Heat-bath dynamics of binary sequences without 1111

Each site of an infinite chain holds 0 or 1. There may be no string 1111. A configuration's weight has a factor 1/2 for each 1. At rate 1 each site is redrawn given all the others. Bound the generator's gap Δ in equilibrium.

All bounds are rounded outwards (lower ones down, upper ones up). The percentage width comes from the printed bounds, as does the percentage after “at least”, which is rounded down.

Minus the generator is H = Σhᵢ, with projectors hᵢ = 1 − (conditional average over site i). In each context, with a dot for that site, the odds of 0:1 are
2:1 in 000·000 000·001 000·010 000·011 000·100 000·101 000·110 001·000 001·001 001·010 001·011 001·100 001·101 010·000 010·001 010·010 and 28 more
Elsewhere its value is forced.
The moves connect all fillings of 2 or more sites, so only constants are invariant.

Path coupling gives Δ ≥ κ if a one-site difference between two copies always heals faster, by κ, than it spreads. It spreads to a neighbour at the difference of that neighbour's two flip rates. The worst contexts, one for each net rate:
context | healing rate | spreading rates at offsets −3,−2,−1,1,2,3 | net
000000·000000 | 1 | 0, 0, 0, 0, 0, 0 | 1
000000·011000 | 1 | 0, 0, 0, 1/3, 0, 0 | 2/3
000000·110000 | 1 | 0, 0, 1/3, 0, 0, 1/3 | 1/3
So Δ ≥ 1/3. Taking each rate at its worst over all contexts, as Dobrushin does, leaves 1 − 1/3 − 1/3 − 1/3 − 1/3 − 1/3 − 1/3, which fails.

On 2 free sites (in parentheses) between fixed ones, the nonzero blocks of H are
000(00,01,10,11)000 (and 31 more with this spectrum): [[2,−1,−1,0], [−2,3,0,−1], [−2,0,3,−1], [0,−2,−2,4]]/3, eigenvalues 0, 1 (×2), 2
000(00,01,10)110 (and 16 more with this spectrum): [[2,−1,−1], [−2,2,0], [−2,0,2]]/3, eigenvalues 0, 2/3, 4/3
000(00,10)111 (and 13 more with this spectrum): [[1,−1], [−2,2]]/3, eigenvalues 0, 1

On 3 free sites, the slowest blocks of H are
000(000,001,010,011,100,101,110)100 (and 19 more with this spectrum): [[3,−1,−1,0,−1,0,0], [−2,4,0,−1,0,−1,0], [−2,0,4,−1,0,0,−1], [0,−2,−2,4,0,0,0], [−2,0,0,0,4,−1,−1], [0,−2,0,0,−2,4,0], [0,0,−2,0,−2,0,4]]/3, characteristic polynomial x(9x² − 24x + 14)²(9x² − 33x + 26), eigenvalues 0, (4 − √2)/3 (×2), (11 − √17)/6, (4 + √2)/3 (×2), (11 + √17)/6
000(000,001,010,100,101,110)110 (and 11 more with this spectrum): [[3,−1,−1,−1,0,0], [−2,3,0,0,−1,0], [−2,0,3,0,0,−1], [−2,0,0,4,−1,−1], [0,−2,0,−2,4,0], [0,0,−2,−2,0,4]]/3, eigenvalues 0, 2/3, 1, 4/3, 5/3, …
011(000,001,010,100,101)110: [[3,−1,−1,−1,0], [−2,3,0,0,−1], [−2,0,2,0,0], [−2,0,0,3,−1], [0,−2,0,−2,4]]/3, characteristic polynomial x(x − 1)(3x − 4)(9x² − 24x + 11), eigenvalues 0, (4 − √5)/3, 1, 4/3, (4 + √5)/3
011(000,010,100)111 (and 1 more with this spectrum): [[2,−1,−1], [−2,2,0], [−2,0,2]]/3, eigenvalues 0, 2/3, 4/3

The transfer matrix on 000, 001, 010, 011, 100, 101, 110, 111 is [[2,1,0,0,0,0,0,0], [0,0,2,1,0,0,0,0], [0,0,0,0,2,1,0,0], [0,0,0,0,0,0,2,1], [2,1,0,0,0,0,0,0], [0,0,2,1,0,0,0,0], [0,0,0,0,2,1,0,0], [0,0,0,0,0,0,2,0]]/2. From x⁴(8x⁴ − 8x³ − 4x² − 2x − 1) = 0 its top eigenvalue is 1.487, with left vector (1, 0.5000, 0.5000, 0.2500, 0.4872, 0.2436, 0.2246, 0.08405) and right (1, 0.9744, 1, 0.8984, 1, 0.9744, 1, 0.6724). Unrounded, these give P(0000) = 0.2090, P(0001) = 0.1018, P(0010) = 0.1045, P(0011) = 0.0469, P(0100) = 0.1045, P(0101) = 0.0509, P(0110) = 0.0522, P(0111) = 0.0176, P(1000) = 0.1018, P(1001) = 0.0496, P(1010) = 0.0509, P(1011) = 0.0229, P(1100) = 0.0469, P(1101) = 0.0229, P(1110) = 0.0176.

Upper bounds. A test function Σₓe^(ikx)uₓ gives Δ ≤ f/S, its Dirichlet form over its variance, per site. Below, [w] is 1 where the string w occurs and 0 elsewhere. For u = [0] at k = π, f sums probability × rate × |change|² over one direction of each move that contributes: (1→0) 0.3126 × 2/3 × 1. S is the Fourier sum of the covariances at all distances, and both come from unrounded values. The best few distinct bounds from each length of string, with k the best multiple of π/2 or π/3 for each u:
u | mean | covariance at distance 0, 1, … | k | S | f | Δ ≤
[0] | 0.687 | 0.215, −0.0103, −0.00636 | π | 0.2311 | 0.2084 | 0.902
[00] | 0.462 | 0.249, 0.0971, −0.00467 | π/3 | 0.358 | 0.404 | 1.13
[01] | 0.225 | 0.174, −0.0507, 0.000192 | π | 0.278 | 0.301 | 1.09
[010] | 0.155 | 0.131, −0.0241, 0.0110 | π | 0.202 | 0.220 | 1.09
[101] | 0.0738 | 0.0683, −0.00544, 0.0112 | π | 0.103 | 0.132 | 1.29
[0000] | 0.209 | 0.165, 0.0968, 0.0508, 0.0199 | 0 | 0.497 | 0.724 | 1.46
Optimizing u on 4, 5, 6, 7, 9 sites (7, 14, 27, 52, 193 parameters, 0.4 s) gives Δ ≤ 0.870, 0.866, 0.866, 0.866, 0.866 at k = 25π/48.

Lower bounds. Let εₘ be the least nonzero level of m consecutive terms with the worst fixed boundary. Terms more than 3 apart commute, so their products are ≥ 0, and ‖h‖ ≤ 1. Squaring the block and adding its translates, as Knabe did, then gives Δ ≥ (mεₘ − 3²)/(m − 3), which no length below makes positive. More flexibly, a semidefinite program makes Σᵢⱼhᵢhⱼ/(m − |i − j|) − γΣhᵢ/m + Y⊗1 − 1⊗Y ≥ 0 on the block, where Y acts on the excited states of m − 1 terms, within each class of strings that they connect. Over all translates Y cancels and only distant products are missing, so H² ≥ γH and Δ ≥ γ.
m | largest matrix | εₘ ≥ | that boundary | unknowns in Y | γ | seconds
4 | 15 | 0.6495 | 001…110 | 1137 | 0.834 | 1
5 | 29 | 0.6630 | 000…110 | – | not run | 0.03
6 | 56 | 0.6552 | 011…110 | – | not run | 0.06
7 | 108 | 0.6587 | 011…110 | – | not run | 0.3
8 | 208 | 0.6639 | 001…110 | – | not run | 1

What mattered at m = 4. Each version of that inequality is limited by a worst block state (uncertified), whose products at distance 0, 1, … add up to about the best γ, in units of its energy.
version | % of its energy in the leading contexts | products by distance | γ
Y = 0 | 110·011: 13, 100·011: 12, 110·001: 12, 000·110: 9, the rest: 54 | 1.000, −0.404, −0.088, 0.004 | 0.512
full | 000·000: 7, 001·100: 4, 000·100: 4, 001·000: 4, the rest: 81 | 1.000, −0.057, −0.067, −0.041 | 0.834

So 0.834 ≤ Δ ≤ 0.866, a width of 3.7% of the upper bound. The level ε₈ ≤ 0.6640, with 24, 26, <1, <1, <1, <1, 26, 24% of its energy on successive terms (averaged over its degenerate states), lies at least 20% below Δ: the ends put it inside the bulk gap.